Symmetry sectors of the t–J model on a triangle with a tail

The bonds ⟨ij⟩ are 1–2, 1–3, 2–3, 3–4. N electrons, at most one to a site, hop with amplitude −t and interact by Σ J(Sᵢ·Sⱼ − nᵢnⱼ/4). Enclose the lowest eigenvalue E₀, and find its symmetry, for
  (a) N = 2; t = 2 on 1–2 and −1 elsewhere; J = 1 on 1–2, 2 on 3–4 and 6 elsewhere
  (b) N = 2; t = −1; J = 1

Bounds are rounded outwards (lower ones down, upper ones up), and the distance from E₀ to the levels of any other sector is rounded down.

(a) Label an empty site 0, and order the creation operators by site, ↑ before ↓. A symmetry relabels them, and reordering gives a sign. Take Sᶻ = 0, which every multiplet has. Split the 12 states by their signs under the site swap (1 2) and ↑ ↔ ↓. In a sector, the amplitudes of a few configurations fix the rest, and each row below gives Hψ at one of them.

Sector (+ +), on ↑0↓0, ↑00↓, 00↑↓: [[−2, 1, 0], [1, −2, 1], [0, 2, 0]]. Each diagonal entry, less the sizes of the rest of its row, gives the start of a Gershgorin disc: −3, −4, −2. So no level is below −4.

Sector (+ −), on ↑↓00, ↑0↓0, ↑00↓, 00↑↓: [[−1, 2, 0, 0], [1, −8, 1, 0], [0, 1, −2, 1], [0, 0, 2, −2]]. Its characteristic polynomial is x⁴ + 13x³ + 43x² + 39x + 10. At x = −8.44 − u, it is u⁴ + 20.76u³ + 141.2416u² + 313.57…u + 2.35…, which has no zero for u ≥ 0, and at x = −8.43 it has the other sign, about −0.76. So the lowest root lies between −8.44 and −8.43.

Sector (− +), on ↑↓00, ↑0↓0, ↑00↓: [[0, 2, 0], [1, 2, 1], [0, 1, 2]]. Gershgorin's discs start at −2, 0, 1. So no level is below −2.

Sector (− −), on ↑0↓0, ↑00↓: [[−4, 1], [1, 2]]. Gershgorin's discs start at −5, 1. So no level is below −5.

So −8.44 ≤ E₀ ≤ −8.43, in sector (+ −). Every level of the other sectors is at least 3.43 higher. Under ↑ ↔ ↓, total spin S has the sign (−1)^(N/2 − S), and only S = 0 and 1 occur. The spin is 0.

(b) Split the 12 states by their signs under the site swap (1 2) and ↑ ↔ ↓.

Sector (+ +), on ↑0↓0, ↑00↓, 00↑↓: [[1, 1, 0], [1, 1, 1], [0, 2, 0]]. Gershgorin's discs start at 0, −1, −2. So no level is below −2.

Sector (+ −), on ↑↓00, ↑0↓0, ↑00↓, 00↑↓: [[−1, 2, 0, 0], [1, 0, 1, 0], [0, 1, 1, 1], [0, 0, 2, −1]]. Its polynomial is x⁴ + x³ − 6x² − 5x + 5 = (x² − 5)(x² + x − 1). The factor x² − 5 first vanishes at −√5 ≈ −2.24 and x² + x − 1 first vanishes at −1/2 − √5/2 ≈ −1.62. The lowest root is −√5 ≈ −2.2361.

Sector (− +), on ↑↓00, ↑0↓0, ↑00↓: [[0, 2, 0], [1, −1, 1], [0, 1, −1]]. Its polynomial is x³ + 2x² − 2x − 2. At x = −2.49 − u, it is −(u³ + 5.47u² + 6.6403u + 0.0580…), and at x = −2.48 it is about 0.0078. So the lowest root lies between −2.49 and −2.48.

Sector (− −), on ↑0↓0, ↑00↓: [[−2, 1], [1, −1]]. Its polynomial is x² + 3x + 1. The lowest root is −3/2 − √5/2 ≈ −2.6180.

So E₀ = −3/2 − √5/2 ≈ −2.6180, in sector (− −). Every level of the other sectors is at least 0.12 higher. The spin is 0.